Random pinning in a harmonic stacked kagome lattice: the zero-point energy

Atoms of mass 1 on the infinite stacked kagome lattice (kagome layers directly above one another) have one displacement x each. A site has 4 in-plane bonds and 2 interlayer bonds. A bond costs ½K(x_i − x_j)², with K = 2 (in-plane) and 1 (interlayer), and each site has a tether x². Independently, with probability 1/3, each tether has its stiffness multiplied by 16.
Bound the quantum ground-state energy per atom, e, with ħ = 1.

Bounds and ranges, including those in percent, are rounded outwards (lower ends down, upper ends up). Gaps and other percentages come from the printed bounds.

Let ξ = 1 or 16 be the factor on a tether's stiffness, so that ξ_k = ⟨ξᵏ⟩ = 6, 86, 1366, 21846. With D the force-constant matrix in mass-weighted coordinates, e = ½ tr √D per atom. This is 1.699616 to 1.699617 if every ξ = 1, and 3.236121 to 3.236122 if every ξ = 16. It is jointly concave in the ξ's and, as a trace norm, jointly convex in their square roots. By Jensen's inequality, the uniform crystal with ξ = 6 gives e ≤ 2.334, and that with ξ = 4 = ⟨√ξ⟩² gives e ≥ 2.105. Raising one ξ lowers D^(−1/2), and with it the slope of e in any other, so e is also concave in the probability. Two pure domains thus give e ≥ 2/3 × 1.699616 + 1/3 × 3.236121 ≥ 2.211.

At most μ₀ = 1 mode per atom can have ω > 0. The moments μ_k = tr Dᵏ per atom are sums over closed walks on the atoms. Staying has the weight (10 + 2ξ)/m, and stepping along a bond −K/m. Using one tether j times brings a factor ξ_j:
μ₁ = 10 + 2ξ₁ = 22
μ₂ = 118 + 40ξ₁ + 4ξ₂ = 702
μ₃ = 1508 + 708ξ₁ + 120ξ₂ + 8ξ₃ = 27004
μ₄ = 20166 + 12064ξ₁ + 2688ξ₂ + 144ξ₁² + 320ξ₃ + 16ξ₄ = 1115558

Now 2e sums ω over the modes, and μ_k sums ω²ᵏ. By Hölder's inequality, e ≤ ½√(μ₀μ₁) ≤ 2.3453 and e ≥ ½√(μ₁³/μ₂) ≥ 1.9473. Polynomials that are nonnegative for ω ≥ 0 and have no odd power beyond ω, summed over the modes, do better:
(ω − 4)²(ω − 6)²(ω² + 20ω + 124) = ω⁶ − 128ω⁴ + 9328ω² − 48000ω + 71424 ≥ 0, so 96000e ≤ 71424μ₀ + 9328μ₁ − 128μ₂ + μ₃, or e ≤ 2.2270.
ω(ω − 4)²(ω − 7)²(149ω³ + 3278ω² + 25589ω + 74536) = 149ω⁸ − 20154ω⁶ + 987029ω⁴ − 25852400ω² + 58436224ω ≥ 0, so 116872448e ≥ 25852400μ₁ − 987029μ₂ + 20154μ₃ − 149μ₄, or e ≥ 2.1722.

Such polynomials with n double roots need the moments up to μ_2n, and the best roots are Gauss nodes. The moments are exact, from an expansion in the fluctuations of ξ with the listed number of terms.
n | μ_2n/μ_(2n−1) | terms | e ≥ | e ≤ | gap/upper bound | seconds from n − 1 to n
2 | 41.3 | 38 | 2.1939 | 2.2211 | 1.2% | 0.004
3 | 42.8 | 156 | 2.2078 | 2.2167 | 0.40% | 0.005
4 | 43.2 | 608 | 2.21464 | 2.21581 | 0.053% | 0.009
5 | 43.4 | 2318 | 2.21527 | 2.21571 | 0.020% | 0.02
6 | 43.6 | 8725 | 2.215607 | 2.215683 | 0.0034% | 0.08
8 | 44.0 | 120238 | 2.215671 | 2.215678 | 0.00032% | 1
In all, 2.215671 ≤ e ≤ 2.215678.

The random mixture lies 0.175% to 0.177% above two pure domains. At other probabilities, with n = 9:
probability | μ₁ | μ₂ | e ≥ | e ≤ | excess over domains
0.1 | 15 | 324 | 1.854923 | 1.854930 | 0.089% to 0.090%
0.25 | 19.5 | 567 | 2.087084 | 2.087087 | 0.160% to 0.161%
0.5 | 27 | 972 | 2.472102 | 2.472103 | 0.171% to 0.172%
0.75 | 34.5 | 1377 | 2.855029 | 2.855030 | 0.106% to 0.107%
0.9 | 39 | 1620 | 3.083890 | 3.083891 | 0.046% to 0.047%